The third light-hole miniband of a GaAs/AlGaAs superlattice with five layers in 20 nm

At zero in-plane momentum, a light hole's envelope u(z) has H = −(d/dz) p (d/dz) + V, with p = (38.1/m) meV nm² for a relative mass m. These model layers repeat without end:

layer | material | d (nm) | V (meV) | m
1 | Al0.2Ga0.8As | 2.5 | 100 | 0.11
2 | GaAs | 8 | 0 | 0.09
3 | Al0.1Ga0.9As | 1.5 | 50 | 0.1
4 | Al0.2Ga0.8As | 1 | 100 | 0.11
5 | GaAs | 7 | 0 | 0.09

Enclose miniband 3 for all Bloch vectors, in meV.

All bounds are rounded outwards (lower ones down, upper ones up). Widths, gaps and percentages come from the printed bounds.

A free (Neumann) cut lets u jump, so it can only lower the levels. A hard (Dirichlet) one forces u = 0, and can only raise them. Neither leaves any dependence on the Bloch vector. Cutting all five interfaces leaves boxes with levels V + p(jπ/d)², from j = 0 if free and j = 1 if hard. Here p ≈ 346.36, 423.3, 381, 346.36, 423.3 and pπ²/d² ≈ 547, 65.3, 1671, 3418, 85.3. Rounded outwards, the free levels start 0, 0, 50, 65 and the hard ones 66, 86, 262, 342.

Cutting through the middles of layers 1 and 4 leaves two wells.

between layers | lowest free levels ≥ | lowest hard levels ≤
1 and 4 | 16.5, 70.1, 168.5 | 33.0, 132.4, 297.7
4 and 1 | 15.4, 90.0 | 52.6, 211.6

Sorted, these put miniband 3 in [70.1, 132.4] and miniband 4 above 90.0, which doesn't separate them.

Each level is certified by a count. A layer's solution with end values u and w gives ⟨H − E⟩ = a(u² + w²) − 2buw, where q = √(|E − V|/p), a = pq cot qd and b = pq/sin qd (hyperbolic if E < V). Adding these forms gives an exact Schur complement, a cyclic matrix in which neighbouring interfaces couple by −b (the last by +b if u is antiperiodic). So the levels below E number Σ ⌊qd/π⌋, over layers with E > V, plus that matrix's negative pivots (Wittrick–Williams).

By Floquet theory the bottom of miniband 3 is the third periodic level. At E = 77.4, with p and q unrounded in the later columns:

layer | E − V | q | qd | a | b
1 | −22.6 | 0.2554 | 0.639 | 156.886 | 129.558
2 | 77.4 | 0.4276 | 3.421 | 631.537 | −656.966
3 | 27.4 | 0.2682 | 0.402 | 240.150 | 260.982
4 | −22.6 | 0.2554 | 0.255 | 353.864 | 342.625
5 | 77.4 | 0.4276 | 2.993 | −1210.381 | 1223.842

From the interface before layer 1, the diagonal is −1053.495, 788.423, 871.687, 594.014, −856.517 and the corner entry −1223.842. These rounded entries have pivots −1053, 804, 335, 391, 0.19, of the same signs as the exact ones, so the count is 1 + 1 = 2 and the bottom is above 77.4.

The top of miniband 3 is the third antiperiodic level. At E = 105.1:

layer | E − V | q | qd | a | b
1 | 5.1 | 0.1213 | 0.303 | 134.27 | 140.69
2 | 105.1 | 0.4983 | 3.986 | 187.36 | −282.12
3 | 55.1 | 0.3803 | 0.570 | 225.83 | 268.32
4 | 5.1 | 0.1213 | 0.121 | 344.66 | 347.22
5 | 105.1 | 0.4983 | 3.488 | 584.63 | −621.52

From the interface before layer 1, the diagonal is 718.90, 321.63, 413.19, 570.49, 929.29 and the corner entry −621.52. These rounded entries have pivots 719, 294, 143, 65.5, −2.6, of the same signs as the exact ones, so the count is 2 + 1 = 3 and the top is below 105.1.

Bisecting on the same count gives the levels for each choice of cut:

cut at | bottom ≥ | top ≤ | excess over the last row's width | time
every interface | 50 | 262 | 667% | –
every barrier | 70.1 | 132.4 | 125% | 0.4 s
middle of layer 1 only | 76.8 | 107.0 | 9.2% | 75 ms on average
middle of layer 2 only | 41.2 | 107.2 | 139% | –
middle of layer 3 only | 76.5 | 118.3 | 51% | –
middle of layer 4 only | 75.9 | 109.7 | 22% | –
middle of layer 5 only | 41.2 | 120.1 | 185% | –
no cut | 77.41 | 105.06 | – | 51 ms

The free cut in layer 4 loses about 1.5 at the bottom. Adding γu² just after it and subtracting γu² just before it changes nothing in the uncut crystal, but makes the bound 77.04 at γ = −20, 77.41 at γ = −40 and 76.04 at γ = −80 meV nm. These γ are chosen from the uncut crystal's edge state, as about half, once and twice its p(du/dz)/u ≈ −40.1 there.

With no cut, the bottom is also at most 77.42 and the top at least 105.05, so the width lies in [27.63, 27.65]. Miniband 2 ends in [41.24, 41.25], so the gap below lies in [36.16, 36.18]. Miniband 4 starts in [120.82, 120.83], so the gap above lies in [15.76, 15.78].